Intermediate Hamiltonians for a Gaussian shell in two dimensions

In the continuum in two dimensions, H = −∇² + V(r) (ħ = 1, mass ½), with V(r) = −40e^(−(r − 2)²). Bound the lowest level E with m = 0 and with |m| = 1, by splitting off a solvable Coulomb Hamiltonian H₀ and projecting the rest on N functions. Errors, in brackets, are relative to the binding energy.

Bounds are rounded outwards (lower ones down, upper ones up), and the Sturmians' κ and Z in the safe direction. Errors come from the printed numbers.

Write H = H₀ + W with W > 0. By Cauchy–Schwarz, W ≥ Σ|i⟩(B⁻¹)ᵢⱼ⟨j| for any N functions, where Bᵢⱼ = ⟨i|1/W|j⟩. Bazley takes H₀'s lowest eigenstates, so the levels are bounded below by those of an N×N matrix, but capped at the first level of H₀ that is left out. Ritz's upper bound uses ⟨i|W|j⟩ in place of B⁻¹. Integrals and eigenvalues are enclosed in interval arithmetic, and errors are measured from the middle of a validated node count's interval. The tables give that matrix's lowest eigenvalue, the cap, and the resulting bounds.

For m = 0, −34.12 < E < −34.11, and the next level is between −23.06 and −23.05. The base potential −90/r leaves W = 90/r − 40e^(−(r − 2)²). H₀'s levels begin −8100, −900 and −324, and its first two reduced radial functions are √r e^(−90r) and (1 − 60r)√r e^(−30r). In the first, ⟨1/W⟩ ≈ 0.0001234751, whose inverse 8098.80 replaces ⟨W⟩ ≈ 16199.2. For N = 2, with normalized functions, B ≈ [[0.0001234751, −0.00004011370], [−0.00004011370, 0.0008652029]] and B⁻¹ ≈ [[8222.65, 381.230], [381.230, 1173.47]].
N | matrix's lowest | cap | lower | Ritz | lower, next level
1 | −1.20 | −900 | −900 (2540%) | 8100 (23800%) | −900 (3800%)
2 | −190.6 | −324 | −324 (850%) | 207 (707%) | −324 (1310%)
3 | −190.6 | −8100/49 | −191 (460%) | 36.2 (206%) | −166 (620%)
4 | −190.6 | −100 | −191 (460%) | 9.3 (127%) | −100.0 (334%)
6 | −190.6 | −8100/169 | −191 (460%) | −10.0 (71%) | −48.0 (108%)
The cap sets the lower bound on E at N = 1 and 2.

Bound Coulomb states are not complete, but the Sturmians Sₙ, which are √r e^(−κr) times Laguerre polynomials orthonormal in the weight 1/r, are. With a base −Z/r, they make H₀ + κ² diagonal, with entries 2κ(n + 0.5) − Z for n = 0, 1, …. Projecting W on Sₙ/r then proves E ≥ −κ² if that diagonal plus B⁻¹ is positive, and no omitted entry is negative. Any Z ≥ 85 keeps W positive, and Z is taken about as large as the omitted entries allow. The Ritz column uses its own κ, at which −κ² is its result. For N = 1, κ = 30 and Z = 90 give the entries −60 and 0, and B⁻¹ ≈ 89.9860 lifts the first to 30. For N = 2, κ = 18 and Z = 90 give the entries −72, −36 and 0. Then B ≈ [[0.01111427, −3.917100×10⁻⁶], [−3.917100×10⁻⁶, 0.01112384]], and the sum [[17.9744, 0.0316832], [0.0316832, 53.8970]] has determinant 970.
N | κ | Z | lower | Sturmian Ritz | time
1 | 30 | 90 | −900 (2540%) | −3.3 (90%) | 40 ms
2 | 18 | 90 | −324 (850%) | −7.3 (79%) | 0.1 s
3 | 12.86 | 90 | −166 (387%) | −12.1 (65%) | 0.3 s
4 | 10 | 90 | −100.0 (193%) | −17.3 (49%) | 0.4 s
6 | 6.93 | 90 | −48.1 (41%) | −27.2 (20%) | 0.8 s
From below, three Sturmians beat the best result with six bound states.

For |m| = 1, −33.86 < E < −33.85, and the next level is between −22.73 and −22.72. With the base −90/r, H₀'s levels begin −900, −324 and −8100/49, and its first two reduced radial functions are r^(3/2) e^(−30r) and (1 − 12r)r^(3/2) e^(−18r). In the first, ⟨1/W⟩ ≈ 0.000741492, whose inverse 1348.63 replaces ⟨W⟩ ≈ 1799.04. For N = 2, with normalized functions, B ≈ [[0.000741492, −0.000273915], [−0.000273915, 0.00223355]] and B⁻¹ ≈ [[1412.63, 173.240], [173.240, 468.963]].
N | matrix's lowest | cap | lower | Ritz | lower, next level
1 | 448.6 | −324 | −324 (857%) | 900 (2760%) | −324 (1330%)
2 | 76.2 | −8100/49 | −166 (390%) | 98 (389%) | −166 (630%)
3 | 20.78 | −100 | −100.0 (195%) | 25.7 (176%) | −100.0 (340%)
4 | 2.41 | −8100/121 | −67.0 (98%) | 5.2 (115%) | −67.0 (195%)
6 | −33.260 | −36 | −36.0 (6.3%) | −23.7 (30%) | −36.0 (58%)
The cap sets the lower bound on E at N = 1, 2, 3, 4 and 6.

With Sturmians, the entries are 2κ(n + 1.5) − Z. For N = 1, κ = 18 and Z = 90 give the entries −36 and 0, and B⁻¹ ≈ 89.9040 lifts the first to 54. For N = 2, κ = 12.86 and Z = 90 give the entries −51.42, −25.7 and 0.02. Then B ≈ [[0.01113109, −0.00001901085], [−0.00001901085, 0.01116454]], and the sum [[38.4187, 0.152976], [0.152976, 63.8696]] has determinant 2500.
N | κ | Z | lower | Sturmian Ritz | time
1 | 18 | 90 | −324 (857%) | −5.8 (83%) | 70 ms
2 | 12.86 | 90 | −166 (390%) | −11.2 (67%) | 0.2 s
3 | 10 | 90 | −100.0 (195%) | −16.6 (51%) | 0.4 s
4 | 8.19 | 90 | −67.1 (98%) | −21.9 (35%) | 0.5 s
6 | 6 | 90 | −36.0 (6.3%) | −30.5 (9.9%) | 1.1 s
From below, these Sturmians don't beat the best result with six bound states.